Bounds on the magnetization curve of the spin-1/2 Heisenberg antiferromagnet on a six-coordinated hexagonal net, J = (1, 2/3)

Spins 1/2 sit on an infinite six-coordinated hexagonal net. Its 3D cell has six sites (A1 to A6), and A3(0,1,0) is A3 shifted by (0,1,0) cells. Each cell's 18 bonds form two symmetry classes:
class 1, J₁ = 1: A1–A2, A1–A6, A2–A6, A3–A4, A3–A5, A4–A5 (making triangles)
class 2, J₂ = 2/3: A1–A3(0,1,0), A1–A3(0,1,1), A1–A4(−1,0,0), A1–A4(−1,0,1), A2–A3, A2–A3(0,0,1), A2–A5(−1,0,0), A2–A5(−1,0,1), A4–A6, A4–A6(0,0,−1), A5–A6(0,−1,0), A5–A6(0,−1,−1) (making one-dimensional strands)
H = Σ J Sᵢ·Sⱼ − h Σ Sᶻᵢ counts each bond once, with ħ = 1. Bound the ground-state energy per site e at every h ≥ 0, and the field h* at which all spins become polarized.

Decimal bounds and ranges are rounded outwards (lower ends down, upper ends up). Gaps and the trial energy's size come from the rounded bounds.

Let c₁, c₂ be the mean of ⟨S·S⟩ over each class, and m that of ⟨Sᶻ⟩. Then e = c₁ + (4/3)c₂ − hm. A piece with total spin T has Tᶻ ≤ T, so any rising line under its levels, plotted against T, is an operator inequality in Tᶻ. Averaged over the piece's symmetry copies, it holds for these means in any state. S₁, S₂, … are a piece's spins as listed, and a sum of spins shares its letter with its quantum number.

The bond A1–A2 has levels −3/4, 1/4 at T = 0, 1, so c₁ ≥ max[−3/4, 2m − 3/4].
The bond A1–A3(0,1,0) likewise gives c₂ ≥ max[−3/4, 2m − 3/4].
(a) On the six-arm star {A1, A2, A6, A3(0,1,0), A4(−1,0,0), A3(0,1,1), A4(−1,0,1)}, K = S₂+…+S₇ and T = S₁+K give S₁·K = (1/2)T(T+1) − (1/2)K(K+1) − 3/8. Its lowest level for each T is −1, −3/2, −2, 3/2 at T = 1/2, 3/2, 5/2, 7/2, and Tᶻ averages to 7m. So
  2c₁ + 4c₂ ≥ max[−2, (49/2)m − 43/4].
(b) On the triangle {A1, A2, A6}, T = S₁+S₂+S₃ gives S₁·S₂ + S₁·S₃ + S₂·S₃ = (1/2)T(T+1) − 9/8. Its lowest level for each T is −3/4, 3/4 at T = 1/2, 3/2, and Tᶻ averages to 3m. So
  3c₁ ≥ max[−3/4, (9/2)m − 3/2].
(c) On the square {A1, A1(0,0,1), A3(0,1,1), A4(−1,0,1)} (opposite corners first), K = S₁+S₂, L = S₃+S₄ and T = K+L give K·L = (1/2)T(T+1) − (1/2)L(L+1) − (1/2)K(K+1). Its lowest level for each T is −2, −1, 1 at T = 0, 1, 2, and Tᶻ averages to 4m. So
  4c₂ ≥ max[−2, 4m − 2, 8m − 3].

Minimizing e under these, with c₁ ≤ 1/4, c₂ ≤ 1/4 and |m| ≤ 1/2, gives a broken line:
h | optimal c₁, c₂ | optimal m | e ≥
0 to 4/3 | −1/4, −3/8 | 1/8 | −3/4 − (1/8)h
4/3 to 17/6 | −1/4, −1/3 | 1/6 | −25/36 − (1/6)h
17/6 to 25/6 | −1/8, −1/4 | 1/4 | −11/24 − (1/4)h
above 25/6 | 1/4, 1/4 | 1/2 | 7/12 − (1/2)h
As e is concave in h, and its slope is at least −1/2, only the corners need proof, each by a positive combination of the inequalities:
  h = 0: e = (2/3)(c₁ + 2c₂) + (1/3)c₁ ≥ −2/3 − 1/12 = −3/4
  h = 4/3: e = c₁ + (4/3)(c₂ − m) ≥ −1/4 − 2/3 = −11/12
  h = 17/6: e = (1/2)(2c₁ − 3m) + (4/3)(c₂ − m) ≥ −1/2 − 2/3 = −7/6
  h = 25/6: e = (4/3)(c₂ − 2m) + (1/2)(2c₁ − 3m) ≥ −1 − 1/2 = −3/2

Trial states give upper bounds. In the cone state the spins have azimuth 0° at A1, 120° at A2, 300° at A3, 60° at A4, 180° at A5, 240° at A6, advancing by 240°, 240° and 0° per cell along the axes, and one polar angle θ. So e ≤ −(11/24) sin²θ + (7/12) cos²θ − (1/2)h cos θ, which is least at cos θ = (6/25)h, up to 1.
State 1 has all spins up: c₁ = 1/4, c₂ = 1/4 and m = 1/2, so e ≤ 7/12 − (1/2)h.

The pieces are added one at a time below. Gaps are relative to 0.458, the size of the trial energy at h = 0. The last column is what the inequalities allow once e is at most the trial energy, before that is rounded.
h | e ≥ from bonds | with (a) | with (b) | with (c) | e ≤ | gap | m over its saturated value
0 | −1.750 | −0.917 | −0.750 | −0.750 | −0.458 (cone) | 64% | ≤ 0.50
1 | −1.750 | −0.987 | −0.925 | −0.875 | −0.518 (cone) | 78% | ≤ 0.62
2 | −1.750 | −1.195 | −1.107 | −1.028 | −0.698 (cone) | 72% | ≤ 0.74
3 | −1.750 | −1.403 | −1.288 | −1.209 | −0.998 (cone) | 46% | 0.16 to 0.86
4 | −1.750 | −1.612 | −1.470 | −1.459 | −1.418 (cone) | 9.0% | 0.43 to 0.98

Above h = 25/6 the lower bound equals the polarized state's energy, so h* ≤ 25/6 < 4.167. The cone is lower than that state up to h = 25/6. So h* = 25/6 exactly.